Be³⁺ in an anisotropic trap, m = 2: a moment bootstrap for the energy, and which identities to add

An electron moves at distance r from a charge 4 fixed at the origin, and at distance ρ from the z axis. A harmonic trap centred on the origin has frequency 6 along z and 2 across. E is the lowest level with angular momentum 2 about the z axis. In atomic units
  H = −∇²/2 + V, with V = −4/r + 2ρ² + 18z².
A large variational calculation gives E ≈ 5.07968 (computed). The task is to prove a lower bound without a basis set.

The configurations are 0 ≤ ρ ≤ r, and V = −4/r + 18r² − 16ρ². The lowest state is unique and has no nodes beyond those that its symmetry forces, so it is χ times a function of r and ρ, where χ = (x + iy)². As ∇²χ = 0, ∇²(χf) = χΔf, where Δf = ∇²f + 2∇χ·∇f/χ. Then
  |∇r|² = 1, |∇ρ|² = 1, ∇r·∇ρ = ρ/r, Δr = 6/r, Δρ = 5/ρ.

Let ψ be the lowest state, ⟨X⟩ the mean of X with weight |ψ|², and g = ∇ ln(ψ/χ). For any function f, ⟨f(H − E)⟩ = 0, which after integrating by parts reads
  ⟨f|g|²/2 + f(V − E) − Δf/4⟩ = 0.
For any vector field Y, integrating by parts gives
  ⟨Y·g + div Y/2⟩ = 0,
where div includes the weight |χ|², so that div(h∇v) = ∇h·∇v + hΔv. Here Y and ∇f must stay bounded near the charges, have no jumps, and grow at most like a power, so that no boundary term is left. The bootstrap keeps a few of these identities, forgets that they come from a wave function, and allows any probability distribution of the configuration and of g that satisfies them. The bound is the lowest energy of any allowed distribution. An identity that this distribution already satisfies can't improve it alone. One that it violates may not either, if other distributions tie with it. To prove a bound, add the identities with multipliers, so that f and Y become sums, and κ multiplies the virial theorem, ⟨|g|²/2 − V′/2⟩ = 0, where V′ is the derivative of V with respect to a dilation, which multiplies each term by its degree in length. Completing the square in g gives
  ⟨f(V − E) − κV′/2 − Δf/4 + div Y/2 − |Y|²/(2(f + κ))⟩ ≤ 0, provided that f ≥ 0 and f + κ ≥ 0.
So if the function in these brackets is nowhere negative with E₀ in place of E, then (E − E₀)⟨f⟩ ≥ 0, and E ≥ E₀. “Proved” means that this was verified rigorously for all configurations by Bernstein subdivision. Proved bounds are rounded down, and the gaps and their percentages come from the bounds and E as printed. Limits are for ε → 0⁺, and a vanishing probability can still add to a mean that is large there. The distributions are rounded, so they meet even the kept identities only to within about 3% of their terms.

Each round scans a list of 17 simple identities for single additions, taking each f with its matching Y. It also looks for groups, by adding all the identities up to some degree and, if they gain, dropping the least useful in turn. It sets aside additions that gain too little, are numerically doubtful, or would bring more than 6 new identities or 17 in all. Of the rest it keeps the one with the largest estimate of ln(old gap/new gap)/(n + 1), even if another has a better bound. Here n is the number of identities added, and the gap is to the computed E. Any other additions shown are picked afterwards, and only if their bounds are worse and don't nearly tie. The tests on the distributions also come afterwards, and play no part in the choice.

Start with (1) and (2):
  (1) f = 1: ⟨|g|²⟩/2 − 4⟨1/r⟩ + 18⟨r²⟩ − 16⟨ρ²⟩ − E = 0.
  (2) Y = ∇r: ⟨∇r·g⟩ + 3⟨1/r⟩ = 0.
With f = 1 and Y = 3∇r, E ≥ 2.4 is proved, which leaves a gap of 2.7 to the computed E.
The allowed distribution with the lowest energy is about this one (computed), which no wave function has:
  probability 1 at r = 1.05, ρ = 1.05 (perpendicular to the axis), with g = −3∇r

Round 1. Some of the candidate identities, tested on this distribution with E = 2.4:
  (3) Y = r∇r: ⟨r∇r·g⟩ + 7/2 = 0.
    Here the left side is −3.15 + 3.50 ≈ 0.35.
  (4) The virial theorem, from ⟨[H, G]⟩ = 0 for the generator G of dilations: ⟨|g|²⟩/2 − 2⟨1/r⟩ − 18⟨r²⟩ + 16⟨ρ²⟩ = 0.
    Here the left side is 4.5 − 1.9 − 19.8 + 17.6 ≈ 0.4.
  (5) f = ρ²: ⟨ρ²|g|²⟩/2 − 3 − 4⟨ρ²/r⟩ + 18⟨r²ρ²⟩ − 16⟨ρ⁴⟩ − E⟨ρ²⟩ = 0.
    Here the left side is 5.0 − 3.0 − 4.2 + 21.9 − 19.4 − 2.6 ≈ −2.3.
  (6) Y = ρ²∇r: ⟨ρ²∇r·g⟩ + 4⟨ρ²/r⟩ = 0.
    Here the left side is −3.31 + 4.20 ≈ 0.89.
  (7) Y = ρ∇ρ: ⟨ρ∇ρ·g⟩ + 3 = 0.
    Here the left side is −3.15 + 3.00 ≈ −0.15.
Adding identities to those kept so far would give (computed):
  (3): E ≥ 3.22
  (4): no gain (meaning under about 1% of what is left to gain)
  (5) and (6): E ≥ 3.36
  (7): no gain
  (3) and (7): E ≥ 4.76
Keep (3) and (7). With f = 1 and Y = (1.38 + 4.7r)∇r − 3.17ρ∇ρ, E ≥ 4.75 is proved, which leaves a gap of 0.33.
The allowed distribution with the lowest energy is about this one (computed), which no wave function has:
  probability 0.73 at r = 1.26, ρ = 1.26 (perpendicular to the axis), with g = −7.3∇r + 3.99∇ρ
  probability 0.27 at r = 0.493, ρ = 0 (along the axis), with g = −3.7∇r

Round 2. Some of the candidate identities, tested on this distribution with E = 4.75:
  (8) f = r: ⟨r|g|²⟩/2 − 3⟨1/r⟩/2 − 4 + 18⟨r³⟩ − 16⟨rρ²⟩ − E⟨r⟩ = 0.
    Here the left side is 5.9 − 1.7 − 4.0 + 26.9 − 23.4 − 5.0 ≈ −1.3.
  (9) Y = rρ∇ρ: ⟨rρ∇ρ·g⟩ + 3⟨r⟩ + ⟨ρ²/r⟩/2 = 0.
    Here the left side is −3.84 + 3.16 + 0.46 ≈ −0.22.
  (10) Y = r²∇r: ⟨r²∇r·g⟩ + 4⟨r⟩ = 0.
    Here the left side is −4.08 + 4.21 ≈ 0.13.
  (4) as above.
    Here the left side is 5.8 − 2.3 − 22.0 + 18.5 ≈ 0.0.
  (11) f = rρ²: ⟨rρ²|g|²⟩/2 − 3⟨r⟩ − 5⟨ρ²/r⟩/2 − 4⟨ρ²⟩ + 18⟨r³ρ²⟩ − 16⟨rρ⁴⟩ − E⟨rρ²⟩ = 0.
    Here the left side is 8.0 − 3.2 − 2.3 − 4.6 + 41.7 − 37.1 − 6.9 ≈ −4.4.
  (12) Y = rρ²∇r: ⟨rρ²∇r·g⟩ + 9⟨ρ²⟩/2 = 0.
    Here the left side is −4.83 + 5.22 ≈ 0.39.
  (13) f = r²: ⟨r²|g|²⟩/2 − 7/2 − 4⟨r⟩ + 18⟨r⁴⟩ − 16⟨r²ρ²⟩ − E⟨r²⟩ = 0.
    Here the left side is 6.8 − 3.5 − 4.2 + 33.4 − 29.4 − 5.8 ≈ −2.7.
Adding identities to those kept so far would give (computed):
  (4), (8), (9) and (10): E ≥ 5.06
  (4): no gain
  (11) and (12): E ≥ 4.76
  (10) and (13): E ≥ 4.77
  (8): no gain
Keep (4), (8), (9) and (10). Leaving one of them out would give, for example (computed):
  (8), (9) and (10) alone: E ≥ 4.99
  (4), (8) and (9) alone: no gain
With f = 1 + 3.667r, Y = (3.956 + 5.84r + 22r²)∇r + (−0.685ρ − 15.5rρ)∇ρ and κ = 0.6, E ≥ 5.057 is proved, which leaves a gap of 0.023.

Round 3. Some of the candidate identities:
  (14) f = r³: ⟨r³|g|²⟩/2 − 6⟨r⟩ − 4⟨r²⟩ + 18⟨r⁵⟩ − 16⟨r³ρ²⟩ − E⟨r³⟩ = 0.
  (15) Y = r³∇r: ⟨r³∇r·g⟩ + 9⟨r²⟩/2 = 0.
Adding identities to those kept so far would give (computed):
  (6): E ≥ 5.0597
  (11) and (12): E ≥ 5.0666
  (5) and (6): E ≥ 5.0597
  (14) and (15): E ≥ 5.0701
Keep (14) and (15). Leaving one of them out would give, for example (computed):
  (14) alone: E ≥ 5.0616
With f = 1 + 1.756r + 0.021r³, Y = (2.438 + 5.383r + 10.6r² + 0.3r³)∇r + (−1.6745ρ − 7.98rρ)∇ρ and κ = 0.3, E ≥ 5.0698 is proved, which leaves a gap of 0.0099.
One more round was tried, but did not end in a better proved bound.

With 10 identities, the gap is 0.37% of the first one.